Tangent bounds for a 3D quantum dot with 10 electrons (8 up, 2 down) at coupling 2

In the 3D continuum and in oscillator units, 10 electrons (8 up, 2 down) have H = Σ (pᵢ² + rᵢ²)/2 + Σ 2/rᵢⱼ, with 45 pairs. Bound the lowest energy E.

Final and intermediate bounds are rounded outwards (lower ones down, upper ones up), with their coefficients rounded in the safe direction. Gaps come from the printed bounds.

1. No repulsion. The shells hold 1, 3, 4 up and 1, 1 down, with twelve quanta in all, so E ≥ 12 + 15 = 27.

2. One tangent. 1/r is convex in r², so 1/r ≥ 3/(2d) − r²/(2d³) for any d > 0, which leaves a solvable oscillator. The sum of rᵢⱼ² is the particle number times the sum of squared distances from the centre of mass, so only the relative modes soften, to a frequency Ω. Here Ω² = 1 − 20/d³ and the constant is 135/d. Filling shells, the relative modes give at least (51/2)Ω. At and near the optimized d:
d = 2.8: Ω = √(1 − 20/2.8³) ≥ 0.2981 and E ≥ 3/2 + (51/2)·0.2981 + 135/2.8 ≥ 57.31
d = 3.1: Ω = √(1 − 20/3.1³) ≥ 0.5732 and E ≥ 3/2 + (51/2)·0.5732 + 135/3.1 ≥ 59.66
d = 3.9: Ω = √(1 − 20/3.9³) ≥ 0.8141 and E ≥ 3/2 + (51/2)·0.8141 + 135/3.9 ≥ 56.87

3. A tangent for each kind of pair. Take d = 3 for the 16 ↑↓ pairs, 3.2 for the 28 ↑↑ pairs and 3 for the one ↓↓ pair.
The ↑ and ↓ clouds oscillate against each other at √(1 − 20/3³) ≥ 0.5091.
Within ↑ there are at least 43/2 quanta with zero-point motion, at √(1 − 16/3.2³ − 4/3³) ≥ 0.6029.
Within ↓ there are at least 5/2 quanta with zero-point motion, at √(1 − 4/3³ − 16/3³) ≥ 0.5091.
E ≥ 3/2 + (3/2)·0.5091 + (43/2)·0.6029 + (5/2)·0.5091 + 48/3 + 84/3.2 + 3/3 ≥ 59.74.

4. Onsager's smearing. Smear each electron over a ball of radius 0.46R, which can only lower the repulsion, and add an opposite ball of charge 10 and radius R at their centre of mass. The field's energy is positive, a ball's own is 0.6Q²/radius, and the big one's potential at a distance s is at least 10(3R² − s²)/(2R³). So Σ 1/rᵢⱼ ≥ C/R − Σ rᵢⱼ²/(2R³), with C = 1.5·10² − 0.3·10²·0.46² − 0.6·10² − 0.6·10/0.46 ≥ 70.60, where step 2 had 67.5.
R = 3.1: Ω = √(1 − 20/3.1³) ≥ 0.5732 and E ≥ 3/2 + (51/2)·0.5732 + 141.2/3.1 ≥ 61.66

5. A determinant. Fill the unit oscillator's orbitals, labelled by Cartesian quanta: (0,0,0) (1,0,0) (0,1,0) (0,0,1) (2,0,0) (1,1,0) (1,0,1) (0,1,1) for spin up; (0,0,0) (0,1,0) for spin down. The pair distribution follows from the form factors ⟨a|e^(ik·r)|b⟩, quoted without e^(−x/2), where x = k²/2. Each mode contributes the Laguerre polynomial Lₙ(y) on the diagonal, and the squared modulus (m!/n!)y^(n−m)[Lₘ^(n−m)(y)]² between m < n quanta, with y half the square of that component of k.
Averaged over directions, the square of the diagonal form factors' sum is 100 − 80x + 334x²/15 − 88x³/35 + 139x⁴/1260.
Exchange removes the sum of all squared moduli, 8 + 47x²/15 − 13x³/35 + 139x⁴/1260 (spin up) and 2 + x²/5 (spin down).
Halving the rest, Σ⟨e^(ik·rᵢⱼ)⟩ = (45 − 40x + 142x²/15 − 15x³/14)e^(−x). By Fourier transformation, xʲe^(−x) adds to ⟨rˢ⟩ the Gaussian's value times (−s/2)(1 − s/2)…(j − 1 − s/2).
In Σ⟨1/rᵢⱼ⟩ the powers of x count as 1, 1/2, 3/4, 15/8 times √(2/π), which gives (45 − 20 + 7.1 − 225/112)·√(2/π) ≤ 24.010.
No particle can lose a quantum, so the centre of mass is in its ground state, and the relative motion has the oscillator energy 12 + 27/2 = 51/2, half of it kinetic.

6. The upper bound. Stretching only the relative coordinates by t gives ⟨H⟩ ≤ 3/2 + 51/(4t²) + 51t²/4 + 48.02/t. At t = 1.38, E ≤ 67.28.

Result: 61.66 ≤ E ≤ 67.28. Relative to the trial energy's rise above step 1, 40.28, the gaps are 18.9% (one tangent), 18.7% (tangents by spin) and 14.0% (Onsager). The trial state's pairs have an rms distance of 1.38·√(10·(51/2)/45) ≈ 3.29 and a mean 1/r of 0.387, where step 2's tangent at d = 3.1 credits them with 0.302.

The smearing and the same determinant at other couplings, with gaps relative to the upper bound's rise above 27:
Coupling 0.4: 34.791 ≤ 3/2 + (51/2)·√(1 − 4/2.5³) + 28.24/2.5 ≤ E ≤ 3/2 + (51/4)(1.09² + 1/1.09²) + 9.604/1.09 ≤ 36.191, a gap of 15.2%
Coupling 1.2: 48.926 ≤ 3/2 + (51/2)·√(1 − 12/2.8³) + 84.72/2.8 ≤ E ≤ 3/2 + (51/4)(1.25² + 1/1.25²) + 28.812/1.25 ≤ 52.632, a gap of 14.5%
Coupling 3: 76.20 ≤ 3/2 + (51/2)·√(1 − 30/3.4³) + 211.8/3.4 ≤ E ≤ 3/2 + (51/4)(1.5² + 1/1.5²) + 72.03/1.5 ≤ 83.88, a gap of 13.5%
Coupling 5: 102.16 ≤ 3/2 + (51/2)·√(1 − 50/3.86³) + 353/3.86 ≤ E ≤ 3/2 + (51/4)(1.74² + 1/1.74²) + 120.05/1.74 ≤ 113.31, a gap of 12.9%
Coupling 10: 156.74 ≤ 3/2 + (51/2)·√(1 − 100/4.74³) + 706/4.74 ≤ E ≤ 3/2 + (51/4)(2.15² + 1/2.15²) + 240.1/2.15 ≤ 174.87, a gap of 12.3%

Second case. 10 electrons (8 up, 2 down) have H = Σ (pᵢ² + rᵢ²)/2 + Σ 1/(4rᵢⱼ), with 45 pairs.

1. No repulsion. As in the last case.

2. One tangent. Here Ω² = 1 − 2.5/d³ and the constant is 16.875/d. Filling shells, the relative modes give at least (51/2)Ω. At and near the optimized d:
d = 2.2: Ω = √(1 − 2.5/2.2³) ≥ 0.8747 and E ≥ 3/2 + (51/2)·0.8747 + 16.875/2.2 ≥ 31.475
d = 2.5: Ω = √(1 − 2.5/2.5³) ≥ 0.9165 and E ≥ 3/2 + (51/2)·0.9165 + 16.875/2.5 ≥ 31.620
d = 3.1: Ω = √(1 − 2.5/3.1³) ≥ 0.9571 and E ≥ 3/2 + (51/2)·0.9571 + 16.875/3.1 ≥ 31.349

3. A tangent for each kind of pair. Take d = 2.3 for the 16 ↑↓ pairs, 2.6 for the 28 ↑↑ pairs and 2.4 for the one ↓↓ pair.
The ↑ and ↓ clouds oscillate against each other at √(1 − 2.5/2.3³) ≥ 0.8913.
Within ↑ there are at least 43/2 quanta with zero-point motion, at √(1 − 2/2.6³ − 0.5/2.3³) ≥ 0.9193.
Within ↓ there are at least 5/2 quanta with zero-point motion, at √(1 − 0.5/2.4³ − 2/2.3³) ≥ 0.8941.
E ≥ 3/2 + (3/2)·0.8913 + (43/2)·0.9193 + (5/2)·0.8941 + 6/2.3 + 10.5/2.6 + 0.375/2.4 ≥ 31.640.

4. Onsager's smearing. Smear each electron over a ball of radius 0.46R, which can only lower the repulsion, and add an opposite ball of charge 10 and radius R at their centre of mass. The field's energy is positive, a ball's own is 0.6Q²/radius, and the big one's potential at a distance s is at least 10(3R² − s²)/(2R³). So Σ 1/rᵢⱼ ≥ C/R − Σ rᵢⱼ²/(2R³), with C = 1.5·10² − 0.3·10²·0.46² − 0.6·10² − 0.6·10/0.46 ≥ 70.60, where step 2 had 67.5.
R = 2.44: Ω = √(1 − 2.5/2.44³) ≥ 0.9098 and E ≥ 3/2 + (51/2)·0.9098 + 17.65/2.44 ≥ 31.933

5. A determinant. As in the last case.

6. The upper bound. Stretching only the relative coordinates by t gives ⟨H⟩ ≤ 3/2 + 51/(4t²) + 51t²/4 + 6.0025/t. At t = 1.06, E ≤ 32.837.

Result: 31.933 ≤ E ≤ 32.837. Relative to the trial energy's rise above step 1, 5.837, the gaps are 20.8% (one tangent), 20.5% (tangents by spin) and 15.5% (Onsager). The trial state's pairs have an rms distance of 1.06·√(10·(51/2)/45) ≈ 2.52 and a mean 1/r of 0.503, where step 2's tangent at d = 2.5 credits them with 0.397.

The smearing and the same determinant at other couplings, with gaps relative to the upper bound's rise above 27:
Coupling 0.05: 28.0060 ≤ 3/2 + (51/2)·√(1 − 0.5/2.35³) + 3.53/2.35 ≤ E ≤ 3/2 + (51/4)(1.01² + 1/1.01²) + 1.2005/1.01 ≤ 28.1937, a gap of 15.7%
Coupling 0.15: 29.9893 ≤ 3/2 + (51/2)·√(1 − 1.5/2.4³) + 10.59/2.4 ≤ E ≤ 3/2 + (51/4)(1.035² + 1/1.035²) + 3.6015/1.035 ≤ 30.5401, a gap of 15.6%
Coupling 0.375: 34.320 ≤ 3/2 + (51/2)·√(1 − 3.75/2.5³) + 26.475/2.5 ≤ E ≤ 3/2 + (51/4)(1.08² + 1/1.08²) + 9.00375/1.08 ≤ 35.640, a gap of 15.3%
Coupling 0.625: 38.941 ≤ 3/2 + (51/2)·√(1 − 6.25/2.6³) + 44.125/2.6 ≤ E ≤ 3/2 + (51/4)(1.14² + 1/1.14²) + 15.00625/1.14 ≤ 41.044, a gap of 15.0%
Coupling 1.25: 49.761 ≤ 3/2 + (51/2)·√(1 − 12.5/2.84³) + 88.25/2.84 ≤ E ≤ 3/2 + (51/4)(1.25² + 1/1.25²) + 30.0125/1.25 ≤ 53.592, a gap of 14.4%